Is there a gap in a qubit chain with the moves 0001 ↔ 0100, 0011 ↔ 0101 and 0111 ↔ 1110?

Each site of an infinite chain has the states |0⟩, |1⟩, and H = Σhᵢ, where hᵢ acts on 4 consecutive sites as 2P₁ + P₂ + 3P₃ + P₄, with orthogonal projectors on
P₁: |0001⟩ − 2|0100⟩
P₂: |0011⟩ − 2|0101⟩
P₃: |0111⟩ − 3|1110⟩
P₄: |1111⟩
Bound Δ, the infimum of the positive spectrum over all finite defects and domain walls between zero-energy states.

All bounds are rounded outwards (lower ones down, upper ones up). The percentage width comes from the printed bounds, as does the percentage after “at least”, which is rounded down.

The moves conserve the count N(1). Up to period 3, the repeating patterns on which no term acts are 0 and 011.

Upper bounds. H maps a finite defect in such patterns only to other shapes and positions of it, and any positive level among these is at least Δ (z is the Bloch phase per step, tried at ±1). A search of hundreds of defects for low levels gave these examples:
- …011011 1 110110… only hops, in steps of 3. On it 10H = 50 − 9z − 9z⁻¹. At z = 1 this is 16/5.
- …000 1 000… only hops, in steps of 2. On it 5H = 10 − 4z − 4z⁻¹. At z = 1 this is 2/5.
- …110110 011011… reaches more than 1000 shapes. Keeping 3, 10, 40, 200, 1000 of them, always adding the narrowest neighbour (widths up to 3, 5, 7, 10, 13), and minimizing ⟨H²⟩/⟨H⟩, which ignores zero modes, gives Δ ≤ 0.103, 0.0965, 0.0914, 0.0913, 0.0913.

On 5 sites, h₁+h₂ splits the strings on which it acts into connected classes. Those with the lowest nonzero levels are:
00011 00101 01001: [[3,−2,−4], [−2,4,0], [−4,0,8]]/5, characteristic polynomial x(25x² − 75x + 48), eigenvalues 0, (15 − √33)/10, (15 + √33)/10
00110 01010 (and 1 more with this spectrum): [[1,−2], [−2,4]]/5, eigenvalues 0, 1
00111 01011 01110 11100: [[5,−4,−9,0], [−4,8,0,0], [−9,0,30,−9], [0,0,−9,27]]/10, characteristic polynomial x(100x³ − 700x² + 1413x − 801), eigenvalues 0, 0.963, 2.13, 3.91
01111 11101: [[13,−9], [−9,27]]/10, characteristic polynomial 10x² − 40x + 27, eigenvalues (20 − √130)/10, (20 + √130)/10
10111 11110: [[3,−9], [−9,37]]/10, characteristic polynomial 10x² − 40x + 3, eigenvalues (20 − √370)/10, (20 + √370)/10

On 7 sites, h₁+h₂+h₃+h₄ has these lowest classes:
0000110 0001010 0010010 0011000 0100010 0101000 (and 1 more with this spectrum): [[3,−2,−4,0,0,0], [−2,6,0,0,−4,0], [−4,0,8,0,0,0], [0,0,0,1,0,−2], [0,−4,0,0,10,−4], [0,0,0,−2,−4,12]]/5, characteristic polynomial x(625x⁵ − 5000x⁴ + 14175x³ − 16900x² + 7452x − 672), eigenvalues 0, 0.119, 0.720, 1.85, 2.12, …
the 18 strings connected to 0000111: eigenvalues 0.00157, 0.0874, 0.121, 0.200, …
the 15 strings connected to 0001111: eigenvalues 0.0848, 0.479, 0.737, 1.05, …
0110111 0111110 1110110: [[3,−9,0], [−9,50,−9], [0,−9,27]]/10, characteristic polynomial 100x³ − 800x² + 1419x − 162, eigenvalues 0.122, 2.43, 5.45
the 9 strings connected to 1000111: eigenvalues 0.000493, 0.105, 0.732, 0.931, …
1100111 1101011 1101110 1111100: [[5,−4,−9,0], [−4,8,0,0], [−9,0,30,−9], [0,0,−9,47]]/10, characteristic polynomial 500x⁴ − 4500x³ + 11365x² − 7335x + 72, eigenvalues 0.00997, 0.974, 2.90, 5.12

Lower bounds. Let εₘ be the least nonzero level of m consecutive terms with open ends. Terms more than 3 apart commute, so their products are ≥ 0, and ‖h‖ ≤ 3. Squaring the block and adding its translates, as Knabe did, then gives Δ ≥ (mεₘ − 3² × 3)/(m − 3), which no length below makes positive. More flexibly, a semidefinite program makes Σᵢⱼhᵢhⱼ/(m − |i − j|) − γΣhᵢ/m + Y⊗1 − 1⊗Y ≥ 0 on the block, where Y acts on the excited states of m − 1 terms, within each class of strings that they connect. Over all translates Y cancels and only distant products are missing, so H² ≥ γH and Δ ≥ γ.
m | largest matrix | εₘ ≥ | in the class of | unknowns in Y | γ | seconds
4 | 18 | 0.000492 | 1000111 | 107 | fails (≈ −1.4) | 0.05
5 | 33 | 0.000762 | 11000111 | 486 | fails (≈ −0.71) | 0.2
6 | 65 | 0.000762 | 011000111 | 1968 | fails (≈ −0.072) | 2
7 | 119 | 0.000778 | 1011000111 | 7736 | 0.0901 | 62
8 | 236 | 0.000787 | 11011000111 | – | not run | 0.1

What mattered at m = 7. Each version of that inequality is limited by a worst block state (uncertified), whose products at distance 0, 1, … add up to about the best γ, in units of its energy. With Y = 0 it has <1, <1, 9, 33, 3, 14, 41% of its energy on successive terms, whereas Y forces equal shares.
version | % of its energy in the leading parts of h | products by distance | γ
Y = 0 | P₂: 52, P₁: 48, the rest: <1 | 1.484, 0.011, −0.294, −2.059, 0.0003, ≈0, ≈0 | none
no products beyond distance 3 | P₁: 83, P₂: 17 | 1.825, 0.092, −1.343, −1.005 | none
full | P₂: 97, P₃: 2, P₁: 1, the rest: <1 | 1.0460, −0.0014, −0.9938, −0.0064, 0.0446, 0.0007, 0.0006 | 0.0901

So 0.0901 ≤ Δ ≤ 0.0913, a width of 1.3% of the upper bound. The level ε₈ ≤ 0.000788, with 1, 1, 1, 25, 25, 42, 5, <1% of its energy on successive terms, lies at least 99% below Δ: the ends put it inside the bulk gap.